A particle in a wavy disc with the harmonics 1 and 3

A hard wall follows (0.6ρ cos t, ρ sin t), with ρ = 1 + 0.3 cos t + 0.05 cos 3t. Bound the lowest eigenvalue λ of the continuum −∇² inside.

Bounds, including those on the sums u and v, are rounded outwards (lower ones down, upper ones up). Percentages come from the printed bounds.

The area is 0.62775π, so Faber–Krahn gives λ ≥ 9.212. In polar coordinates, these two sums solve −∇²ψ = k²ψ exactly, for k = 3.19 and 3.28:

u = J₀(3.19r) + 0.91 J₁(3.19r) cos θ − 0.74 J₂(3.19r) cos 2θ + 0.02 J₃(3.19r) cos 3θ
v = J₀(3.28r) + 0.99 J₁(3.28r) cos θ − 0.7 J₂(3.28r) cos 2θ − 0.02 J₃(3.28r) cos 3θ

Along the part of the wall that symmetry doesn't repeat, with each term rounded to three decimals and left out if that gives zero:

t | r, θ | u on the wall | v on the wall
0° | 0.810, 0.0° | −0.089 + 0.432 − 0.338 + 0.005 = 0.010 | −0.123 + 0.450 − 0.326 − 0.005 = −0.004
15° | 0.841, 24.1° | −0.135 + 0.371 − 0.231 + 0.002 = 0.007 | −0.168 + 0.383 − 0.222 − 0.002 = −0.009
30° | 0.908, 43.9° | −0.224 + 0.247 − 0.014 − 0.004 = 0.005 | −0.253 + 0.247 − 0.013 + 0.004 = −0.015
45° | 0.970, 59.0° | −0.291 + 0.142 + 0.169 − 0.007 = 0.013 | −0.316 + 0.137 + 0.159 + 0.007 = −0.013
60° | 1.008, 70.9° | −0.324 + 0.076 + 0.281 − 0.006 = 0.027 | −0.346 + 0.071 + 0.263 + 0.006 = −0.006
75° | 1.020, 80.9° | −0.333 + 0.035 + 0.338 − 0.003 = 0.037 | −0.354 + 0.032 + 0.316 + 0.003 = −0.003
90° | 1.000, 90.0° | −0.318 + 0.358 = 0.040 | −0.340 + 0.336 = −0.004
105° | 0.937, 99.1° | −0.256 − 0.050 + 0.341 + 0.003 = 0.038 | −0.284 − 0.049 + 0.323 − 0.003 = −0.013
120° | 0.825, 109.1° | −0.111 − 0.138 + 0.269 + 0.004 = 0.024 | −0.145 − 0.143 + 0.259 − 0.004 = −0.033
135° | 0.679, 121.0° | 0.130 − 0.262 + 0.135 + 0.003 = 0.006 | 0.096 − 0.281 + 0.132 − 0.003 = −0.056
150° | 0.534, 136.1° | 0.396 − 0.379 − 0.008 + 0.001 = 0.010 | 0.369 − 0.414 − 0.008 − 0.001 = −0.054
165° | 0.428, 155.9° | 0.585 − 0.445 − 0.098 = 0.042 | 0.564 − 0.491 − 0.097 = −0.024
180° | 0.390, 180.0° | 0.649 − 0.463 − 0.126 − 0.001 = 0.059 | 0.631 − 0.512 − 0.125 + 0.001 = −0.005

A fine grid with a bound on the second derivative proves u ≥ 0.0032 and v ≤ −0.0028 on the whole wall. As v(0) = 1, a nodal domain of v lies inside, so λ ≤ 3.28² = 10.7584. If u were negative somewhere inside, that nodal domain would have the level 3.19², and so by Faber–Krahn an area of at least 0.5683π. For r ≤ 0.25, |Jₘ(x)| ≤ (x/2)ᵐ/m! gives u ≥ J₀(0.7975) − 0.422 > 0. The remaining area 0.56525π is too small. So u is positive, and by Barta λ ≥ 3.19² = 10.1761. Linear programs for the coefficients, which must leave a margin for the gaps in the grid, give:

highest order | lower | upper | gap/upper | time
0 | 5.56 | none found | – | 0.1 s
1 | 5.7 | 14.6 | 61% | 0.4 s
2 | 10.22 | 10.72 | 4.7% | 0.4 s
4 | 10.32 | 10.62 | 2.8% | 0.6 s
7 | 10.40 | 10.52 | 1.1% | 0.9 s
11 | 10.445 | 10.476 | 0.30% | 1.3 s
17 | 10.452 | 10.469 | 0.16% | 1.9 s

The best lower bound, 10.452, beats Faber–Krahn by 13%.